Cutting a 12-site piece of the triangular lattice into fragments: lower bounds in the Hubbard model

The sites, with one orbital each, lie on a triangular grid:

   1   2
 3   4       5
   6   7   8   9
    10  11  12

The 21 nearest-neighbour bonds are 1–2, 3–4, 6–7–8–9, 10–11–12, 1–3, 1–4, 2–4, 3–6, 4–6, 4–7, 5–8, 5–9, 6–10, 7–10, 7–11, 8–11, 8–12 and 9–12. The Hamiltonian is H = −t Σ hᵢⱼ + U Σ nᵢ↑nᵢ↓, where hᵢⱼ = Σσ (c†ᵢσ cⱼσ + h.c.) hops along a bond. Here t = 1 and U = 2, so energies are in units of t.

We bound E₀, the lowest energy of this finite lattice model with 12 electrons, using interacting pieces of at most six sites.

Bounds are rounded outwards (lower ones down, upper ones up), unless marked “about”. Gaps and percentages come from the printed numbers.

From above, the best determinant found, with Sᶻ = 1, gives −11.884 and a Lanczos vector of spin 1 over 853,776 determinants gives E₀ ≤ −12.457, with a hopping energy of −17.1. For a lower bound, put xᵢ = nᵢ − 1 and qᵢ = xᵢ²/2. Since Σxᵢ = 0, the on-site terms equal 2Σqᵢ, and any multiple μΣxᵢ can be subtracted. If H is cut into pieces, E₀ is at least the sum of their lowest eigenvalues, each taken over all electron numbers N and spins S (Anderson's bound).

Start with the triangles. Each term is shared equally among those of the 10 pieces that contain it. Here μ = 0.6. Like pieces share a row.

piece | how many | N, S | energy ≥
−(h₁₂ + h₂₄) − 0.5h₁₄ + q₁ + 2q₂ + 0.5q₄ − 0.3x₁ − 0.6x₂ − 0.15x₄ | 2 | 2, 0 | −2.225
−h₁₃ − 0.5(h₁₄ + h₃₄) + q₁ + q₃ + 0.5q₄ − 0.3(x₁ + x₃) − 0.15x₄ | 2 | 2, 0 | −1.872
−0.5(h₃₄ + h₄₆) − h₃₆ + q₃ + 0.5q₄ + (2/3)q₆ − 0.3x₃ − 0.15x₄ − 0.2x₆ | 4 | 2, 0 | −1.970
−0.5(h₄₆ + h₆₇) − h₄₇ + 0.5(q₄ + q₇) + (2/3)q₆ − 0.15(x₄ + x₇) − 0.2x₆ | 2 | 2, 0 | −2.092

So E₀ ≥ −2×2.225 − 2×1.872 − 4×1.970 − 2×2.092 = −20.258. The pieces' ground states disagree: ⟨h₄₆⟩ is 1.11 in {3, 4, 6} but 1.21 in {4, 6, 7} (the symmetry-averaged trial state has 0.77), and ⟨q₄⟩ is 0.247 in {4, 6, 7} but 0.335 in {1, 3, 4} (the trial state has 0.213). Moving a little of a term to the piece where it contributes the higher energy raises the sum.

The next table tunes the shares, then adds a free-electron piece that spans the whole graph (its minimum is −Σ|one-electron levels|), and then lets overlapping pieces trade terms Sᵢ·Sⱼ, xᵢxⱼ and longer hops that cancel in the sum. Each entry has its own tuned μ. A piece that lies inside a larger one is dropped.

pieces | how many | sites in each | equal | tuned | free piece | trades | gap/hopping energy | seconds
bonds | 21 | 2 | −36.45 | −36.43 | −16.72 | −16.72 | 25% | 1.4
stars (a site and its neighbours) | 5 | 5–6 | −15.48 | −14.08 | −13.63 | −13.19 | 4.3% | 7.3
connected triples | 39 | 3 | −24.01 | −18.05 | −15.20 | −15.01 | 15% | 4.3
triangles | 10 | 3 | −19.82 | −18.70 | −15.21 | −15.20 | 16% | 0.4
connected sets of four | 70 | 4 | −23.12 | −14.90 | −14.17 | −13.98 | 8.9% | 27
fused triangles (joined in pairs where they share a bond) | 9 | 4 | −16.72 | −15.00 | −14.17 | −14.00 | 9.0% | 1.2

For the stars, the three steps remove 46%, 15% and 15% of the equal shares' gap. Without the free piece, the tuned bonds, connected triples and triangles do worse than simply dropping U, which gives about −17.78.

Here is a whole certificate on the stars, with the shares from the column “free piece” rounded. Here μ = 0.4. Copies are images under the symmetry (1↔9, 2↔5, 3↔12, 4↔8, 6↔11). A piece's slack is its mean in the symmetry-averaged trial state less its bound.

piece | copies | N, S | energy ≥ | slack
−0.8h₁₂ − 0.7(h₁₃ + h₁₄ + h₂₄) − 0.6h₃₄ − 0.35h₃₆ − 0.25h₄₆ − 0.15h₄₇ + 2(q₁ + q₂) + 1.85q₃ + 1.7q₄ + 0.65q₆ + 0.05q₇ − 0.3(x₁ + x₃ + x₄) − 0.35x₂ − 0.15x₆ + 0.05x₇ | 2 | 6, 0 | −2.257 | 0.193
−0.05(h₃₄ + h₇,₁₀) − 0.15(h₃₆ + h₄₆ + h₆₇ + h₆,₁₀) − 0.1h₄₇ + 0.15(q₃ + q₄) + 0.8q₆ + 0.25(q₇ + q₁₀) − 0.05(x₆ + x₇ + x₁₀) | 2 | 5, 1/2 | −0.431 | 0.122
−0.05(h₄₆ + h₈,₁₁) − 0.15(h₄₇ + h₇₈) − 0.25(h₆₇ + h₇,₁₁) − 0.3(h₆,₁₀ + h₁₀,₁₁) − 0.35h₇,₁₀ + 0.15(q₄ + q₈) + 0.55(q₆ + q₁₁) + 1.4q₇ + 1.5q₁₀ + 0.1(x₄ + x₈) − 0.1x₇ − 0.15x₁₀ | 1 | 5, 1/2 | −0.870 | 0.299
−0.2(h₁₂ + h₅₉) − 0.3(h₁₃ + h₁₄ + h₂₄ + h₅₈ + h₈₉ + h₉,₁₂) − 0.35(h₃₄ + h₈,₁₂) − 0.5(h₃₆ + h₁₁,₁₂) − 0.55(h₄₆ + h₆,₁₀ + h₇,₁₀ + h₈,₁₁ + h₁₀,₁₁) − 0.6(h₄₇ + h₆₇ + h₇₈ + h₇,₁₁) − 0.1(x₁ + x₃ + x₉ + x₁₂) − 0.05(x₂ + x₅) − 0.2(x₄ + x₆ + x₈ + x₁₁) − 0.3x₇ − 0.15x₁₀ | 1 | free | −7.439 | 0.298

So E₀ ≥ −2×2.257 − 2×0.431 − 0.870 − 7.439 = −13.685. The slacks of all copies add up to 1.227, which is this certificate's gap up to rounding, and 31% of that lies in the piece on {1, 2, 3, 4, 6, 7} and its image. The best entry in the table of all the cuts gives −13.19 ≤ E₀ ≤ −12.457.